Si–H stretches of difluorosilane with 3 quanta

In difluorosilane (SMILES F[SiH2]F), take 2 Si–H bonds that share their Si atom, and no other motion. With Δrᵢ a bond's extension and Morse parameters a = 1.46 Å⁻¹, let xᵢ = aᵢΔrᵢ ∈ ℝ, pᵢ = −i∂/∂xᵢ and yᵢ = 1 − exp(−xᵢ). Masses, angles and B3LYP/def2-SVP force constants, rounded, give in cm⁻¹

H = 36.9(p₁² + p₂²) − 1.06p₁p₂ + 35800(y₁² + y₂²) + 660y₁y₂.

With eigenvalues E₀ ≤ E₁ ≤ … counted by multiplicity, enclose the cluster E₆ to E₉, in which the bonds share 3 quanta. All claims are about this model, not about experiment.

Bounds, including derived ones and the highest Ritz value, are rounded outwards (lower ones down, upper ones up), and the fraction paid for each cross term is rounded up. Percentages come from the printed numbers.

Uncoupled, the Morse levels are 2298.713(v + ½) − 36.9(v + ½)². In products of those states the cluster's diagonal energies are 8734.8 for |30⟩, |03⟩; 8883.8 for |21⟩, |12⟩. Moving one quantum gives elements such as ⟨30|H|21⟩ = −9.3 and ⟨21|H|12⟩ = −10.7; for harmonic bonds 1 and 2 with a single quantum it would be −0.53·31.15 + 330/31.15 = −5.9, where 31.15 is √(35800/36.9). The eigenvalues of this block are the usual local-mode estimate, and are not bounds.

To count levels, pay for each cross term out of its two squares (2|ab| ≤ a² + b²). That leaves 0.985 of the pᵢ² terms and 0.99 of the yᵢ² terms, so H is at least a sum of Morse oscillators with levels 2269.972(v + ½) − 36.3465(v + ½)². It gives E₆ ≥ 8625.5, which is 108 too low. But it has just 10 states with at most 3 quanta, and the lowest of the others, |04⟩, proves E₁₀ ≥ 10604.7.

That is 1709 above the highest Ritz value in those 10 products, 8895.27, so Temple's inequality, with that Ritz vector's variance, gives E₉ ≥ 8892.95. For the other levels it would divide by spacings inside the cluster. Lehmann's method needs only the outer gap: if (H − λ)(H − 10604.7) is negative on a j-dimensional space, then E_(10−j) > λ. The table gives the distance between Lehmann's and Ritz's bounds before rounding (but with their floating-point margins), for three levels and for the widest in the cluster, which is also given relative to the cluster's spread of 161.

quanta in the basis | functions | E₀ | E₆ | E₉ | widest | widest/spread | time
≤ 3 | 10 | 0.00032 | 1.4 | 2.3 | 2.3 | 1.4% | 20 ms
≤ 5 | 21 | 1.7×10⁻⁶ | 0.17 | 0.15 | 0.36 | 0.22% | 20 ms
≤ 7 | 36 | 7.3×10⁻⁸ | 0.0021 | 0.0017 | 0.0030 | 0.0019% | 30 ms
≤ 9 | 55 | 7.1×10⁻⁸ | 4.0×10⁻⁵ | 3.3×10⁻⁵ | 4.0×10⁻⁵ | 2.5×10⁻⁵% | 40 ms

The best enclosures are 2280.27481 ≤ E₀ ≤ 2280.27482 and the following. The last column is the Ritz state's weight on products with all quanta in one bond, uncertified.

level | enclosure | block's eigenvalue | which is | weight
E₆ | [8733.50089, 8733.50094] | 8734.124 | too high | 1.00
E₇ | [8733.67664, 8733.67669] | 8734.300 | too high | 1.00
E₈ | [8873.08510, 8873.08515] | 8873.712 | too high | 0.005
E₉ | [8894.34618, 8894.34622] | 8894.949 | too high | 0.003

The same calculation encloses the lower clusters. The lowest 2 levels of a cluster span [11.264, 11.265] with 1 quantum, [1.9435, 1.9436] with 2 and [0.17570, 0.17580] with 3. So for these Si–H bonds the span provably shrinks from 1 to 3 quanta.

Gaps and ratios use the printed bounds unless stated. Intermediate decimals and uncertified values are each rounded from full precision.